Second-order bounds on the double occupancy of H in triplet chlorocarbene

Chlorocarbene, HCCl, lies in the yz plane, with z pointing from C to Cl and H on the +y side. It has C–H = 1.10 Å, C–Cl = 1.67 Å and ∠HCCl = 127°. Ĥ is the Coulomb Hamiltonian of 12 electrons (12 more are frozen) in 9 orbitals: 6a′² 7a′² 8a′² 2a″² 9a′² 10a′¹ 3a″¹ of Hartree–Fock (ROHF) in cc-pVDZ, and the 2 virtual combinations closest to the STO-3G space. Its rounded integrals define a finite-basis problem, not the continuum one. Energies are in Eh, with totals counted from E(ROHF) = −497.845 Eh. The spin-averaged Fock levels are 6a′ −1.161 (78% on Cl), 7a′ −0.818 (46% on C), 8a′ −0.608 (51% on Cl), 2a″ −0.506 (94% on Cl), 9a′ −0.498 (93% on Cl), 10a′ −0.178 (89% on C), 3a″ −0.113 (94% on C), 11a′ 0.394 (55% on C) and 12a′ 0.630 (49% on C). Percentages are uncertified weights of orbitals on atoms and, below, of vectors in excitations i → a of the ROHF determinant (only the largest are listed).

ψ is the lowest of 1722 ³A″ states (in Cs), and A is the double occupancy of H, n↑n↓ in its atomic 1s orbital. Operators are projected on these states. Atomic orbitals are the valence STO-3G functions, projected on the active orbitals and Löwdin-orthogonalized. Enclose ⟨A⟩ in ψ with a width quadratic in the error of the trial states φ: configuration interaction truncated by excitation rank. A sharp floor under the second level may be used. Bounds are rounded outwards. Widths are taken from the printed bounds; other table entries, intermediate steps and diagnostics use unrounded values.

As exceptions, shares of the width and ratios quoted in the text come from the printed numbers. The bound s on the sine of φ's angle to ψ is rounded up.

On the ³A″ states, verified factorizations give A₋ = 0 ≤ A ≤ A₊ = 1. The second ³A″ level (85% 9a′ → 10a′), rounded down, is β = 0.231. A verified Cholesky factorization of Ĥ − β plus a rank-one term proves that only ψ lies below it (this step needs the whole matrix, and is not timed below). Let E and a be the means in φ, r = (Ĥ − E)φ, σ = ‖r‖ and f = (A − a)φ. By Temple and Eckart, the sine of φ's angle to ψ is at most s = σ/√(σ² + (β − E)²).

For x ⊥ φ, subtracting [Ĥ, |x⟩⟨φ| − |φ⟩⟨x|] from A leaves ⟨A⟩ unchanged since ψ is an eigenstate (the hypervirial theorem). In φ, the mean becomes a′ = a − 2⟨r, x⟩ and the spread ρ = ‖f − Kx‖, where K is Ĥ − E projected off φ. Splitting ψ along and across φ then puts ⟨A⟩ between a′ ∓ 2sρ + s²(A∓ − a′ ∓ 2σ‖x‖), and solving Kx ≈ f removes the term linear in s.

CISDTQ has E = −0.0455 and σ = 0.006197, so s = 0.006197/√(0.006197² + 0.2765²) ≈ 0.0225. It has a = 0.165316, ‖f‖ = 0.3715 and ⟨r, f⟩ = 8.51×10⁻⁶. On f, K has mean 1.3232 and root mean square 1.3937, so the best multiple is x = (1.3232/1.3937²) f = 0.681 f, with ρ = 0.3715×√(1 − (1.3232/1.3937)²) ≈ 0.117. With x minimizing ρ among m vectors f, Kf, …:
m | ms | ρ | ‖x‖ | a′ | 2sρ | lower | upper
0 | – | 0.371 | 0 | 0.165316 | 0.0166 | 0.148 | 0.183
1 | 10 | 0.117 | 0.253 | 0.165305 | 0.00523 | 0.159 | 0.171
2 | 20 | 0.0396 | 0.315 | 0.165314 | 0.00178 | 0.1634 | 0.1676
4 | 29 | 0.0150 | 0.332 | 0.165312 | 0.000670 | 0.1645 | 0.1665
8 | 42 | 0.00420 | 0.338 | 0.165312 | 0.000188 | 0.16503 | 0.16593
16 | 61 | 0.000197 | 0.340 | 0.165313 | 8.83×10⁻⁶ | 0.16521 | 0.16575
32 | 93 | 4.12×10⁻⁷ | 0.340 | 0.165313 | 1.85×10⁻⁸ | 0.16522 | 0.16574

At m = 16 the bounds are 0.165313 − 8.83×10⁻⁶ − 0.000502×(0.165 + 0.0042) and 0.165313 + 8.83×10⁻⁶ + 0.000502×(0.835 + 0.0042). The two terms in ρ are then 3.3% of the width, against 95% at m = 0. The last x is 31% 7a′ → 12a′, 19% 8a′ → 12a′ and 7.1% 8a′ → 11a′, and its largest contributions to a′ − a are 1.8×10⁻⁶ (7a′ 8a′² 2a″ 9a′ → 10a′ 3a″ 11a′² 12a′), −1.2×10⁻⁶ (7a′² 8a′² 9a′ → 10a′ 11a′² 12a′²) and −1.1×10⁻⁶ (7a′² 8a′² 2a″ → 3a″ 11a′² 12a′²).

Diagonalization gives 0.165314, from which these errors are counted. Each row uses the first m within 15% of its best width (before clipping to A's range), and the last column divides its width by 0.0398, the distance from ROHF's 0.2051 to the uncertified true 0.1653 (A₋ or A₊ marks a bound no better than that):
φ | dimension | σ | s | error of a | of the last a′ | width at m = 0 | m used | lower | upper | relative width
ROHF | 1 | 0.264 | 0.753 | 0.040 | −0.0023 | 1.0 | 4 | A₋ | 0.79 | 20
CIS | 32 | 0.259 | 0.741 | 0.040 | −0.0025 | 1.0 | 4 | A₋ | 0.77 | 19
CISD | 250 | 0.0581 | 0.207 | 0.0012 | 5.0×10⁻⁵ | 0.36 | 8 | 0.154 | 0.205 | 1.3
CISDT | 824 | 0.0390 | 0.141 | 0.0012 | −2.2×10⁻⁵ | 0.24 | 8 | 0.160 | 0.184 | 0.60
CISDTQ | 1449 | 0.00620 | 0.0225 | 2.7×10⁻⁶ | −4.1×10⁻⁷ | 0.035 | 16 | 0.16521 | 0.16575 | 0.014
CISDTQ5 | 1698 | 0.000883 | 0.00320 | 8.1×10⁻⁷ | <10⁻⁸ | 0.0048 | 32 | 0.165311 | 0.165323 | 0.00030

From CIS to CISDTQ5, s falls 230-fold, the plain width 210-fold and the corrected one 64000-fold. The ROHF value, 0.2050791, is first excluded by CISD, and CISDTQ5 proves that correlation in this space lowers ⟨A⟩ by 0.039756 to 0.039769.

Changing ∠HCCl from 127°, with new orbitals, CISDTQ5 gives:
∠HCCl | ROHF | range | s | m | ρ | a′ | lower | upper
90° | 0.2 | [0, 1] | 0.0044 | 32 | 2.1×10⁻⁶ | 0.159770 | 0.159766 | 0.159786
120° | 0.206 | [0, 1] | 0.0033 | 32 | 4.3×10⁻⁷ | 0.166474 | 0.166471 | 0.166483
140° | 0.2 | [0, 1] | 0.0033 | 32 | 2.9×10⁻⁷ | 0.160642 | 0.160640 | 0.160652
160° | 0.187 | [0, 1] | 0.0048 | 32 | 3.5×10⁻⁷ | 0.147512 | 0.147509 | 0.147532

So ⟨A⟩ is higher at 120° than at any other value shown.